Stability against breakup of α α K⁻ K⁻ K⁻

Five point charges move in continuous three-dimensional space, with H = Σ pᵢ²/2mᵢ + Σᵢ<ⱼ qᵢqⱼ/rᵢⱼ and ħ = 1. Particles 1 to 5 are α, α, K⁻, K⁻, K⁻, with charges +2, +2, −1, −1, −1 and masses 35.28, 35.28, 4.672, 4.672, 4.672 in muon masses, so that energies are in muonic hartree. Only Coulomb forces act, and nothing decays. E is the bottom of the spectrum, at zero total momentum. No exclusion principle is imposed, as if identical particles were bosons or all had different internal states. Labels such as 13 name groups of particles. Is there a bound state, and by how much?

All bounds are rounded outwards (lower ones down, upper ones up), with T and the required −V rounded up. Percentages come from the printed numbers and, except the first trial function's, are rounded down.

By the HVZ theorem the continuum starts at the lowest breakup into two fragments. A trial energy proves binding only against lower bounds on those. A fragment with no attraction counts as 0, and a pair with attraction −g/r and ν = 1/mᵢ + 1/mⱼ has −g²/(2ν). Triples are bounded below by a verified local energy (Barta) or by their pairs, and quadruples by a splitting into triples. Upper bounds come from Gaussians or from their own breakups. Rounded outwards:
13 (α K⁻), 14, 15, 23, 24, 25: g = 2, ν = 1/35.28 + 1/4.672, energy [−8.2514, −8.2513]
123 (α α K⁻), 124, 125: [−8.2644, −8.2513], not shown to be below its pair 13
134 (α K⁻ K⁻), 135, 145, 234, 235, 245: [−11.9533, −11.9289], at least 44% below its pair 13
1234 (α α K⁻ K⁻), 1235, 1245: [−16.7620, −16.5026]
1345 (α K⁻ K⁻ K⁻), 2345: [−13.0366, −12.4861]

The breakups, up to symmetry, are:
fragments | their charges | energy
134 + 25 | 0, +1 | [−20.2047, −20.1802]
1234 + 5 | +2, −1 | [−16.7620, −16.5026]
1345 + 2 | −1, +2 | [−13.0366, −12.4861]
123 + 45 | +3, −2 | [−8.2644, −8.2513]
345 + 12 | −3, +4 | 0
The lowest is 134 + 25.

A first trial function is exp(−Σ aᵢⱼrᵢⱼ²), with a₁₃ = a₁₄ = a₁₅ = a₂₃ = a₂₄ = a₂₅ = 6.2 and the rest zero. Its kinetic energy is (3/2)Σaν ≈ (3/2)(6 × 6.2 × 0.2424) ≈ 13.53. Each ⟨1/r⟩ is √(8/(πΩ)), where Ω is the pair's resistance in a network of conductances aᵢⱼ: Ω₁₂ = 0.1075, Ω₁₃ = Ω₁₄ = Ω₁₅ = Ω₂₃ = Ω₂₄ = Ω₂₅ = 0.1075, Ω₃₄ = Ω₃₅ = Ω₄₅ = 0.1613. The potential energy is 4 × 4.867 − 12 × 4.867 + 3 × 3.973 ≈ −27.02. The total, about −13.49, is 33% short of −20.2047.

Sums of such Gaussians, symmetrized and with every aᵢⱼ locally optimized as a random search adds terms, under a growing cap on their widths, give in ball arithmetic the upper bounds U. Margins are relative, and rounded down.
Gaussians | U | margin below −20.2047 | below −20.1802 (no proof) | seconds
1 | −19.01 | −5.92% | −5.80% | 0.1
4 | −21.57 | 6.75% | 6.88% | 0.4
12 | −22.04 | 9.08% | 9.21% | 2.4
35 | −22.1240 | 9.49% | 9.63% | 6.4
100 | −22.1368 | 9.56% | 9.69% | 19
300 | −22.1381 | 9.56% | 9.70% | 100

U first passes −20.2047 with four Gaussians. The system is bound, by at least 1.93. A separate splitting of H into triples gives E ≥ −29.355, so the binding energy is at most 9.18.

In the last trial state (⟨1/r⟩ is rounded so as to raise the energy, and ⟨r⟩ is uncertified):
pairs | qᵢqⱼ | ⟨1/r⟩ | ⟨r⟩ | ⟨r⟩ of the pair alone
12 | +4 | 3.6184 | 0.312 | –
13, 14, 15, 23, 24, 25 | −2 | 5.8925 | 0.259 | 0.182
34, 35, 45 | +1 | 3.9868 | 0.331 | –
Its potential energy is thus V ≤ −44.276, and its kinetic energy is found to be T ≤ 51.914/m₁ + 51.914/m₂ + 29.894/m₃ + 29.894/m₄ + 29.894/m₅. For other masses the same state, best dilated, gives E ≤ −V²/(4T). That proves binding if it's below each breakup whose fragments don't have opposite charges, since a 1/r tail binds any that do. For a fragment of three or more, lighter particles keep the lower bound, and ones f times as heavy at worst multiply it by f. For example:
change | T | E ≤ | those breakups ≥ | verdict
m₁ × 0.8 | 22.507 | −21.775 | −20.205 (134 + 25) | bound
m₁ × 1.25 | 21.845 | −22.434 | −23.193 (134 + 25) | undecided
m₃ × 0.8 | 23.739 | −20.644 | −20.205 (134 + 25) | bound
m₃ × 1.25 | 20.859 | −23.495 | −23.193 (134 + 25) | bound
m₁ and m₂ × 0.8 | 22.875 | −21.424 | −19.971 (13 + 245) | bound
m₁ and m₂ × 1.25 | 21.551 | −22.740 | −23.391 (13 + 245) | undecided
m₃, m₄ and m₅ × 0.8 | 26.938 | −18.193 | −18.713 (13 + 245) | undecided
m₃, m₄ and m₅ × 1.25 | 18.300 | −26.780 | −24.963 (13 + 245) | bound
At the original masses it's enough that −V ≥ 42.300 > √(4 × 22.139 × 20.2047). The repulsions add up to at most 26.44 and can only raise thresholds, so they could all be 7.4% stronger.